A spin glass with local fields on the triangular tube, repeating every 21 sites

The infinite triangular tube has sites (0,0,0), (0,1,0), (0,0,1), repeated with period (1,0,0), with metric R² = x² + y² + yz + z². Spins σ = ±1 have H = −Σ J σσ′ − Σ η σ, with bonds on the pairs at R² = 1. The couplings have period (7,0,0). A cell's sites are a (0,0,0), b (1,0,0), c (2,0,0), d (3,0,0), e (4,0,0), f (5,0,0), g (6,0,0), h (0,1,0), i (1,1,0), j (2,1,0), k (3,1,0), l (4,1,0), m (5,1,0), n (6,1,0), o (0,0,1), p (1,0,1), q (2,0,1), r (3,0,1), s (4,0,1), t (5,0,1), u (6,0,1). Two letters name a bond, which may cross into the next cell. Unless listed, J = 1 and η = 0.

Sample 1: J = −1 on ab, ef, el, rs; η = −1 on l; η = 1 on d, i, o, t; η = −2 on m; η = 2 on b.
Sample 2: J = −1 on ah, ao, bi, de, ft, kl, mt, pq, rs; η = −1 on b, d, p; η = 1 on a, u; η = −2 on j, s.
Sample 3: J = −1 on fg, fm, mt, nu; η = 1 on f, o, q; η = −2 on m.
Sample 4: J = −1 on cq, de, gu, nu, ou; η = −1 on u; η = 1 on e, q; η = 2 on b, c, j, l, r, s.

Bound each sample's ground-state energy per cell, E₀, over all configurations of the infinite lattice.

Per cell, E = −S + 2W, where S is the sum of the strengths |J| and |η|, and W is that sum over the broken (positive) terms. A loop with a negative product of J, or a path [a…b] with a negative product of J and its two end fields, must break one of these terms. If such loops and paths are weighted so that those through each term add to at most its strength, their total weight is at most W. Those tried here repeat no letter, paths have at most 6 terms, and loops must close in the infinite lattice.

Sample 1 has S = 51. Its shortest candidates have 3 terms ([mt], els), and the best weights give W ≥ 2. Breaking el, mt in every cell would pay for these, but gives abpo no break. Allowing up to 4, 5 terms (13, 40 candidates) gives 4, 6.
The certificate puts weight 1 on abpo, delk, efmls, [drst], [ihnm], [mtuo]. So E₀ ≥ −51 + 2·6 = −39.
Setting σ = +1 only on b, c, d, e, i, j, k, p, q, r breaks es, hi, kl, op, o, t (a single letter is a field), so W = 6 and E₀ = −39. The shortest loops and paths proved 33% of W. A ground state can break terms with spare strength only at zero density, and here these are ag, ah, bc, bi, cd, cj, cq, fg, ft, gn, gu, ho, ij, ip, jk, jq, kr, nu, pq, qr, b, l.

Sample 2 has S = 51. Its shortest candidates have 3 terms ([ab], bip), and the best weights give W ≥ 2. Breaking ab, bi in every cell would pay for these, but gives aguo no break. Allowing up to 4, 5 terms (21, 59 candidates) gives 8, 9.
The certificate puts weight 1 on [ab], agnh, fgut, lmts, [des], [pou], [jkrs]; 1/2 on bip, bcqp, bcji, ijqp. So E₀ ≥ −51 + 2·9 = −33.
Setting σ = +1 only on a, e, f, g, l, m, n, s, t, u breaks ab, bi, ft, hn, mt, ou, pq, s, so W = 9 and E₀ = −33. The shortest loops and paths proved 22% of W. Strength is spare on ao, cd, cj, cq, dk, dr, ef, el, fm, hi, ho, jq, kl, mn, nu, qr, j.

Sample 3 has S = 47. Its shortest candidate has 3 terms (gnu), and the best weights give W ≥ 1. Breaking gn in every cell would pay for it, but gives efml no break. Allowing up to 4, 5 terms (5, 19 candidates) gives 3, 4.
The certificate puts weight 1 on fgut, lmts, agnuo, [mnho]. So E₀ ≥ −47 + 2·4 = −39.
Setting σ = −1 only on g, m, n breaks ag, gu, hn, lm, so W = 4 and E₀ = −39. The shortest loops and paths proved 25% of W.

Sample 4 has S = 57. Its shortest candidates have 3 terms ([cq], cjq), and the best weights give W ≥ 1. Breaking cq in every cell would pay for these, but gives desr no break. Allowing up to 4 terms (15 candidates) gives 3.
The certificate puts weight 1 on cjq, delk, [stu]. So E₀ ≥ −57 + 2·3 = −51.
Setting σ = −1 only on u breaks cq, de, tu, so W = 3 and E₀ = −51. The shortest loops and paths proved 33% of W.

All this took 0.2 s, with the cell's loops and paths already listed.